The π population of O6 in imidazol-2-one from energy bounds alone

Imidazol-2-one, C₃H₄N₂O, is the planar ring NH–C(O)–NH–CH–CH, numbered 1 to 5 in that order, with O6 on C2. The ring atoms lie on a circle in the yz plane, with z pointing from its centre to C2 and numbers increasing from +z towards +y, and outside bonds are radial. Its bonds, and their symmetric copies, are N1–C2 = 1.39, N3–C4 = 1.39, C4–C5 = 1.36, C2–O6 = 1.22, N–H = 1.01 and C–H = 1.09 Å. Ĥ is the Coulomb Hamiltonian of 8 π electrons (36 more are frozen) in 6 orbitals: π₁² π₂² π₃² π₄² of Hartree–Fock (RHF) in cc-pVDZ, and the 2 virtual π combinations closest to the STO-3G space. Its rounded integrals define a finite-basis problem, not the continuum one. Energies are in mEh, with totals counted from E(RHF) = −299.720 Eh. The Fock levels are π₁ −631 (26% on C2), π₂ −471 (52% on O6), π₃ −459 (45% each on N1 and N3), π₄ −296 (27% each on C4 and C5), π₅ 296 (45% each on C4 and C5) and π₆ 319 (59% on C2). Percentages are uncertified weights of orbitals on atoms and, below, of vectors in excitations i → a of the RHF determinant (only the largest are listed).

ψ is the lowest of 57 ¹A₁ states (in C₂v), and A is the π population of O6, the number of electrons in its atomic orbital. Operators are projected on these states. Atomic orbitals are the valence STO-3G functions, projected on the active orbitals and Löwdin-orthogonalized. Enclose ⟨A⟩ in ψ from the concavity of the lowest energy of Ĥ + λA, using a sharp floor under the second level and these trial states, found anew at each λ in fixed orbitals: Ritz vectors in the Hartree–Fock determinant's Krylov spaces. Bounds are rounded outwards. Widths are taken from the printed bounds; other table entries, intermediate steps and diagnostics use unrounded values.

As exceptions, the worked example's bounds on ⟨A⟩, its δ, each λ* and ratios quoted in the text come from the printed numbers. The Ritz bound U is rounded up, and Temple's L down.

Shell by shell, RHF gives 2×0.0948 (π₁) + 2×0.5239 (π₂) + 2×0.1726 (π₄) ≈ 1.583. A's spectrum lies between A₋ = 0 and A₊ = 2. With ψ as a trial state, the lowest ¹A₁ level of Ĥ + λ(A − 1.58) obeys E₀(λ) ≤ E₀(0) + λ(⟨A⟩ − 1.58). So ⟨A⟩ is enclosed by a Ritz bound U ≥ E₀(0) and Temple's L = E − σ²/(β − E) ≤ E₀(±λ), where E and σ are a trial state's mean energy and spread. β is the second level (at λ = 0, 84% π₄ → π₆) rounded down, and is proved by an untimed Cholesky factorization after lifting the lowest state. λ is in mEh.

Krylov 4 (4 functions) has U = −44.470. At λ = 20, L = −45.4995 − 12.549²/(327 + 45.4995) ≈ −45.923, so ⟨A⟩ ≥ 1.58 + (−45.923 + 44.470)/20 ≈ 1.507. At λ = −20, L = −43.9171 − 9.8527²/(327 + 43.9171) ≈ −44.179, so ⟨A⟩ ≤ 1.58 + (−44.470 + 44.179)/20 ≈ 1.566.
λ | E | σ | β | L | ⟨A⟩
−100 | −46.128 | 11.8 | 323 | −46.506 | ≤ 1.601
−50 | −43.941 | 9.47 | 326 | −44.184 | ≤ 1.575
−20 | −43.917 | 9.85 | 327 | −44.179 | ≤ 1.566
−10 | −44.135 | 10.3 | 327 | −44.423 | ≤ 1.576
−5 | −44.288 | 10.6 | 327 | −44.592 | ≤ 1.605
0 | −44.470 | 10.9 | 327 | −44.794 | –
5 | −44.682 | 11.3 | 327 | −45.027 | ≥ 1.468
10 | −44.924 | 11.7 | 327 | −45.293 | ≥ 1.497
20 | −45.499 | 12.5 | 327 | −45.923 | ≥ 1.507
50 | −47.973 | 15.5 | 326 | −48.615 | ≥ 1.497
100 | −54.690 | 20.7 | 324 | −55.822 | ≥ 1.466

Summed over excited states, the uncertified curvature −E₀″(0) is χ = 2×0.301²/372 (84% π₄ → π₆) + 2×0.256²/476 (63% π₃ → π₅) + 2×0.303²/519 (57% π₂ → π₆) + 2×0.175²/618 (64% π₁ → π₆) + … ≈ 0.00124. If the uncertainty δ = U − L(0) = 0.324 and χ stayed constant, ±λ would give a width of 2δ/λ + χλ, which is least, 0.057, at λ* = √(0.648/0.00124) ≈ 23. Of the actual 0.059, rounding aside, about 43% comes from curvature, 39% from the errors of L and the rest from the error of U. Upper bounds E cannot replace L: doing so at λ = ±2 would claim [1.5394, 1.5418], and miss the true 1.5384.

For each trial space, trying round λ in a range set by λ*, the excitation gap and A's spread, and with the width in units of 0.0442, the distance from RHF's 1.5826 to the uncertified true 1.5384:
trial | dimension | ms each | δ | λ* | best λ tried | lower | upper | width
RHF | 1 | <0.1 | 130 | 460 | ±200 | 0.7 | A₊ | 29
Krylov 2 | 2 | 0.1 | 14 | 150 | ±100 | 1.30 | 1.74 | 10
Krylov 4 | 4 | 0.2 | 0.32 | 23 | ±20 | 1.507 | 1.566 | 1.3
Krylov 6 | 6 | 0.3 | 0.019 | 5.5 | ±5 | 1.530 | 1.545 | 0.34
Krylov 8 | 8 | 0.4 | 0.0012 | 1.4 | ±2 | 1.5364 | 1.5403 | 0.088

From Krylov 4 to Krylov 8, δ shrinks 270-fold and the width 15-fold. The RHF value, 1.58261, is first excluded by Krylov 4, and Krylov 8 proves that correlation in this space lowers ⟨A⟩ by 0.0423 to 0.0463. Of the uncertified shift, −0.0442, changes of occupation (chiefly π₁ −0.012, π₂ −0.028, π₄ −0.053, π₅ +0.065 and π₆ +0.035) supply −0.0175. The other −0.0267 is off-diagonal, A_pq times the density matrix, with its largest terms from π₂–π₆ (2×0.331×(−0.0266) ≈ −0.018), π₁–π₆ (2×0.141×(−0.0326) ≈ −0.0092) and π₂–π₄ (2×0.301×0.0152 ≈ 0.0092).